Bose–Bose mixture on the edge-centred honeycomb lattice at filling 3/4 + 1/4

Each site of the infinite edge-centred honeycomb lattice (A sites at the corners of hexagons and B sites on their edges) holds any number of bosons a and b, with n = n_a + n_b. An A site (2/5 of all) has 3 neighbours, and a B site has 2 neighbours.
H = −Σ_⟨ij⟩ K_ij + Σ u_i, with K_ij = a_i†a_j + b_i†b_j + h.c. and u = 8n_a(n_a − 1) + 8n_b(n_b − 1) + 8n_a n_b.
Bound e, the lowest energy per site at mean density ⟨n_a⟩ = 3/4 and ⟨n_b⟩ = 1/4.

Bounds and percentage ranges are rounded outwards (lower ends down, upper ends up), and the tail's coefficients down. Gaps and other percentages come from the printed numbers.

Anderson's bound writes H as a sum of overlapping cluster Hamiltonians h, each at least its lowest level. A chemical potential handles the density: replacing u by v = u − 5.05n_a − 4.13n_b shifts e by −4.82. Each h conserves N = Σ n, so small N can be diagonalized (levels at or near the minimum are rounded down, to certified floors). For the tail of large N, h is bounded by a sum of one-site floors, since ±K_ij ≤ n_i + n_j, and minimizing over the composition gives u ≥ 6n² − 8n. Of the coefficients of n_a and n_b, the lower is used for n.
A bond, from A to B, has h = −K₁₂ + (1/3)v₁ + ½v₂. On |0, ab⟩, |b, a⟩, |a, b⟩, |ab, 0⟩ it is [−0.59, −1, −1, 0; −1, −2341/600, 0, −1; −1, 0, −2249/600, −1; 0, −1, −1, −59/150]. For N = 0…4 the lowest levels, with their (N_a, N_b), are 0, −3.189 (1, 0), −4.7673 (1, 1), −4.298 (2, 1), −2.182 (2, 2). For whole n the floor is 2n² − 5.35n ≥ 5n − 13.05 on A and 3n² − 7.525n ≥ 5n − 13.05 on B, so h ≥ 5N − 26.1, which is at least −1.1 from N = 5 on. So e ≥ 4.82 + 1.2 × (−4.7673) ≥ −0.901.

For the star of bonds around an A site, let h be 0.89u − 3.11n_a − 2.53n_b at the centre, plus the mean of 0.87u − 2.145n_a − 1.275n_b − 2.25K over its 3 neighbours. For N = 0…7 the lowest levels, with their (N_a, N_b), are 0, −3.679 (1, 0), −4.878 (2, 0), −5.679 (3, 0), −6.0352 (3, 1), −4.881 (3, 2), −3.178 (3, 3), −1.087 (4, 3). For whole n the floor is 5.34n² − 12.48n ≥ 5n − 13.6 on the centre and 1.74n² − 3.785n ≥ 5n − 10.695 on each of 3 tips, so h ≥ 5N − 45.685, which is at least −5.685 from N = 8 on.
For the star of bonds around a B site, let h be 0.42u − 1.68n_a − 1.5n_b at the centre, plus the mean of (11/150)u + 0.12n_b − 0.5K over its 2 neighbours. For N = 0…7 the lowest levels, with their (N_a, N_b), are 0, −1.751 (1, 0), −1.8471 (2, 0), −1.8468 (3, 0), −1.622 (3, 1), −1.279 (3, 2), −0.617 (3, 3), 0.221 (4, 3). For whole n the floor is 2.52n² − 5.54n ≥ n − 4.02 on the centre and 0.22n² − (163/300)n ≥ n − 199/75 on each of 2 tips, so h ≥ N − 9.3267, which is at least −1.3267 from N = 8 on.
The stars add up to H with u replaced by u − 3.11n_a − 2.35n_b, so e ≥ 2.92 + 0.4 × (−6.0352) + 0.6 × (−1.8471) ≥ −0.603.

Trial states bound e from above. The best Gutzwiller product of one-site states that was found has probabilities P(0), P(1), … ≈ 0.076, 0.845, 0.078, 0.001, <0.001, … with |⟨a⟩| = 0.47 and |⟨b⟩| = 0.37 on A, and 0.056, 0.890, 0.054, <0.001, … with |⟨a⟩| = 0.40 and |⟨b⟩| = 0.30 on B. From its unrounded amplitudes, on-site energy 0.611 and hopping −0.717 give e ≤ −0.106. Products of clusters of 2 and 1 sites, holding 1/3 of the bonds, give −0.185. Those of 3 and 2 sites, holding 1/2 of the bonds, give −0.232.

In the table, a cluster's bonds first have equal weights within a class, each with its share of its ends. Then each u, n_a, n_b and bond gets its own weight. The chemical potential is optimized for every entry. Sectors up to the listed N (lower for a row's smaller clusters) are certified one by one, on symmetric states, which hold the lowest level by Perron–Frobenius. Gaps from the reweighted bounds to −0.232 are relative to T = 0.687, the size of the hopping energy in the cluster product.
clusters | sites | N ≤ | states in the largest sector | e ≥ (equal) | e ≥ (reweighted) | gap | seconds
bonds | 2 | 18 | 100 | −0.900 | −0.900 | 97% | 0.7
pairs of adjacent bonds | 3, 3 | 8 | 117 | −0.697 | −0.664 | 63% | 0.7
stars | 4, 3 | 10 | 596 | −0.634 | −0.602 | 54% | 2

Once averaged over the lattice's symmetries, a state has the same ⟨n⟩, ⟨u⟩ and ⟨K⟩ throughout each class, and reweighting exploits that. The optimum of the equally weighted stars has these uncertified averages:
part | averages | its best share of the class's u or K
α: 1 A site of degree 3 | ⟨n⟩ = 1.00, ⟨u⟩ = 0.80 | 0.89
β: 3 B sites of degree 1 | ⟨n⟩ = 1.00, ⟨u⟩ = 0.39 | 0.58
3 bonds α–β | ⟨K⟩ = 0.94 | 0.75
γ: 1 B site of degree 2 | ⟨n⟩ = 1.00, ⟨u⟩ = 0.68 | 0.42
δ: 2 A sites of degree 1 | ⟨n⟩ = 1.00, ⟨u⟩ = 0.56 | 0.11
2 bonds γ–δ | ⟨K⟩ = 1.13 | 0.25
After reweighting, ⟨u⟩ = 0.78 on A sites, ⟨u⟩ = 0.49 on B sites and ⟨K⟩ = 1.00 on bonds. Leaving the weights of n, of u or of the bonds unoptimized gives −0.617, −0.632 or −0.604. With all weights free, also making equivalent sites agree on every P(n) up to n = 4 gives −0.597. Thus −0.597 ≤ e ≤ −0.232, and the Gutzwiller bound is too high by 18% to 72% of T.

With the hopping scaled by s, using reweighted stars:
s | e ≥ | Gutzwiller e ≤
1/4 | −0.034 | 0.000
1/2 | −0.143 | 0.000
3/4 | −0.334 | −0.0003
5/4 | −0.932 | −0.335
3/2 | −1.312 | −0.640
2 | −2.180 | −1.397
As e is concave in s, the true hopping energy at s = 1 is at least (−2.18 + 0.232)/1 = −1.948 and at most (−0.232 + 0.034)/0.75 = −0.264.